Josephson-coupled rotors on a graph of six sites and seven bonds

Each site has an angle θᵢ of period 2π, with Lᵢ = −i∂/∂θᵢ and θᵢⱼ = θᵢ − θⱼ. Enclose the lowest eigenvalue E₀ of
  (a) H = L₁² + L₂² + L₃² + L₄² + L₅² + 3L₆² − 16 cos θ₁₂ − 16 cos θ₂₃ − 16 cos θ₂₄ − 40 cos θ₃₄ − 40 cos θ₃₅ − 40 cos θ₄₅ − 16 cos θ₄₆
  (b) H = 3L₁² + 2L₂² + 2L₃² + L₄² + 2L₅² + 3L₆² − 60 cos θ₁₂ − 8 cos θ₂₃ − 60 cos θ₂₄ − 8 cos θ₃₄ − 8 cos θ₃₅ − 60 cos θ₄₅ − 60 cos θ₄₆
  (c) H = L₁² + L₂² + L₃² + L₄² + L₅² + 2L₆² − 60 cos θ₁₂ − 30 cos θ₂₃ − 6 cos θ₂₄ − 30 cos θ₃₄ − 6 cos θ₃₅ − 30 cos θ₄₅ − 6 cos θ₄₆
  (d) H = 3L₁² + L₂² + L₃² + L₄² + L₅² + L₆² − 12 cos θ₁₂ − 16 cos θ₂₃ − 16 cos θ₂₄ − 40 cos θ₃₄ − 12 cos θ₃₅ − 40 cos θ₄₅ − 12 cos θ₄₆

Bounds are rounded outwards (lower ones down, upper ones up). Percentages come from the rounded numbers as printed.

(a) For positive ψ, the least value of Hψ/ψ is a lower bound (Barta). Take ln ψ = (3/2) cos θ₁₂ + cos θ₂₃ + (1/2) cos θ₂₄ + 2 cos θ₃₄ + 2 cos θ₃₅ + 2 cos θ₄₅ + cos θ₄₆. With aᵢⱼ for its coefficients and sᵢ = Σⱼ aᵢⱼ, Lᵢ²ψ/ψ = Σⱼ aᵢⱼ cos θᵢⱼ − (Σⱼ aᵢⱼ sin θᵢⱼ)², and by Cauchy–Schwarz the square is at most sᵢΣⱼ aᵢⱼ sin²θᵢⱼ. The sites have s = 3/2, 3, 5, 11/2, 4, 1. For H = Σ CᵢLᵢ² − Σ Jᵢⱼ cos θᵢⱼ, a bond with cosine c then contributes at least −aᵢⱼ(Cᵢsᵢ + Cⱼsⱼ)(1 − c²) − [Jᵢⱼ − aᵢⱼ(Cᵢ + Cⱼ)]c:
  1–2: −(27/4)(1 − c²) − 13c ≥ −1405/108, at c = 26/27
  2–3: −8(1 − c²) − 14c ≥ −113/8, at c = 7/8
  2–4: −(17/4)(1 − c²) − 15c ≥ −15, at c = 1
  3–4: −21(1 − c²) − 36c ≥ −255/7, at c = 6/7
  3–5: −18(1 − c²) − 36c ≥ −36, at c = 1
  4–5: −19(1 − c²) − 36c ≥ −685/19, at c = 18/19
  4–6: −(17/2)(1 − c²) − 12c ≥ −433/34, at c = 12/17
Adding the minima, E₀ ≥ −163.3508.

For an upper bound, take cos⁸(θ₁₂/2) cos¹⁰(θ₂₃/2) cos¹⁸(θ₃₄/2) cos¹⁶(θ₃₅/2) cos⁴(θ₄₆/2). These bonds form a tree, so their angles are independent. A power n has ⟨cos θ⟩ = n/(n + 1), and adds n²/(8n − 4) to ⟨L²⟩ at each end. A bond outside the tree has the product of these means along its path, as the sines average to 0. So ⟨H⟩ = 2·(16/15) + 2·(25/19) + 2·(81/35) + 2·(64/31) + 4·(4/7) − 16·(8/9) − 16·(10/11) − 16·(10/11)·(18/19) − 40·(18/19) − 40·(16/17) − 40·(18/19)·(16/17) − 16·(4/5) ≤ −150.7467.

Hence −163.3508 ≤ E₀ ≤ −150.7467, a gap of 38% of the trial energy's height above the classical minimum (184 − 150.7467 = 33.2533).

(b) Take ln ψ = 2 cos θ₁₂ + (1/2) cos θ₂₃ + (3/2) cos θ₂₄ + (1/2) cos θ₃₄ + (1/2) cos θ₃₅ + (5/2) cos θ₄₅ + 2 cos θ₄₆. The sites have s = 2, 4, 3/2, 13/2, 3, 2. The bonds give
  1–2: −28(1 − c²) − 50c ≥ −1409/28, at c = 25/28
  2–3: −(11/2)(1 − c²) − 6c ≥ −157/22, at c = 6/11
  2–4: −(87/4)(1 − c²) − (111/2)c ≥ −111/2, at c = 1
  3–4: −(19/4)(1 − c²) − (13/2)c ≥ −265/38, at c = 13/19
  3–5: −(9/2)(1 − c²) − 6c ≥ −13/2, at c = 2/3
  4–5: −(125/4)(1 − c²) − (105/2)c ≥ −533/10, at c = 21/25
  4–6: −25(1 − c²) − 52c ≥ −52, at c = 1
Adding the minima, E₀ ≥ −231.7315.

For an upper bound, take cos⁸(θ₁₂/2) cos⁶(θ₂₃/2) cos¹⁴(θ₂₄/2) cos¹²(θ₄₅/2) cos¹⁰(θ₄₆/2). So ⟨H⟩ = 5·(16/15) + 4·(9/11) + 3·(49/27) + 3·(36/23) + 4·(25/19) − 60·(8/9) − 8·(6/7) − 60·(14/15) − 8·(6/7)·(14/15) − 8·(6/7)·(14/15)·(12/13) − 60·(12/13) − 60·(10/11) ≤ −214.4189.

Hence −231.7315 ≤ E₀ ≤ −214.4189, a gap of 35% of the trial energy's height above the classical minimum (264 − 214.4189 = 49.5811).

(c) Take ln ψ = (7/2) cos θ₁₂ + (3/2) cos θ₂₃ + (1/2) cos θ₂₄ + (3/2) cos θ₃₄ + (1/2) cos θ₃₅ + 2 cos θ₄₅ + (1/2) cos θ₄₆. The sites have s = 7/2, 11/2, 7/2, 9/2, 5/2, 1/2. The bonds give
  1–2: −(63/2)(1 − c²) − 53c ≥ −3389/63, at c = 53/63
  2–3: −(27/2)(1 − c²) − 27c ≥ −27, at c = 1
  2–4: −5(1 − c²) − 5c ≥ −25/4, at c = 1/2
  3–4: −12(1 − c²) − 27c ≥ −27, at c = 1
  3–5: −3(1 − c²) − 5c ≥ −61/12, at c = 5/6
  4–5: −14(1 − c²) − 26c ≥ −365/14, at c = 13/14
  4–6: −(11/4)(1 − c²) − (9/2)c ≥ −101/22, at c = 9/11
Adding the minima, E₀ ≥ −149.7894.

For an upper bound, take cos¹⁴(θ₁₂/2) cos¹⁰(θ₂₃/2) cos¹²(θ₃₄/2) cos¹⁰(θ₄₅/2) cos⁴(θ₄₆/2). So ⟨H⟩ = 2·(49/27) + 2·(25/19) + 2·(36/23) + 2·(25/19) + 3·(4/7) − 60·(14/15) − 30·(10/11) − 6·(10/11)·(12/13) − 30·(12/13) − 6·(12/13)·(10/11) − 30·(10/11) − 6·(4/5) ≤ −139.3701.

Hence −149.7894 ≤ E₀ ≤ −139.3701, a gap of 36% of the trial energy's height above the classical minimum (168 − 139.3701 = 28.6299).

(d) Take ln ψ = cos θ₁₂ + cos θ₂₃ + (1/2) cos θ₂₄ + 2 cos θ₃₄ + cos θ₃₅ + 2 cos θ₄₅ + cos θ₄₆. The sites have s = 1, 5/2, 4, 11/2, 3, 1. The bonds give
  1–2: −(11/2)(1 − c²) − 8c ≥ −185/22, at c = 8/11
  2–3: −(13/2)(1 − c²) − 14c ≥ −14, at c = 1
  2–4: −4(1 − c²) − 15c ≥ −15, at c = 1
  3–4: −19(1 − c²) − 36c ≥ −685/19, at c = 18/19
  3–5: −7(1 − c²) − 10c ≥ −74/7, at c = 5/7
  4–5: −17(1 − c²) − 36c ≥ −36, at c = 1
  4–6: −(13/2)(1 − c²) − 10c ≥ −269/26, at c = 10/13
Adding the minima, E₀ ≥ −130.3794.

For an upper bound, take cos⁴(θ₁₂/2) cos¹⁰(θ₂₃/2) cos¹⁶(θ₃₄/2) cos¹⁴(θ₄₅/2) cos⁶(θ₄₆/2). So ⟨H⟩ = 4·(4/7) + 2·(25/19) + 2·(64/31) + 2·(49/27) + 2·(9/11) − 12·(4/5) − 16·(10/11) − 16·(10/11)·(16/17) − 40·(16/17) − 12·(16/17)·(14/15) − 40·(14/15) − 12·(6/7) ≤ −119.3302.

Hence −130.3794 ≤ E₀ ≤ −119.3302, a gap of 39% of the trial energy's height above the classical minimum (148 − 119.3302 = 28.6698).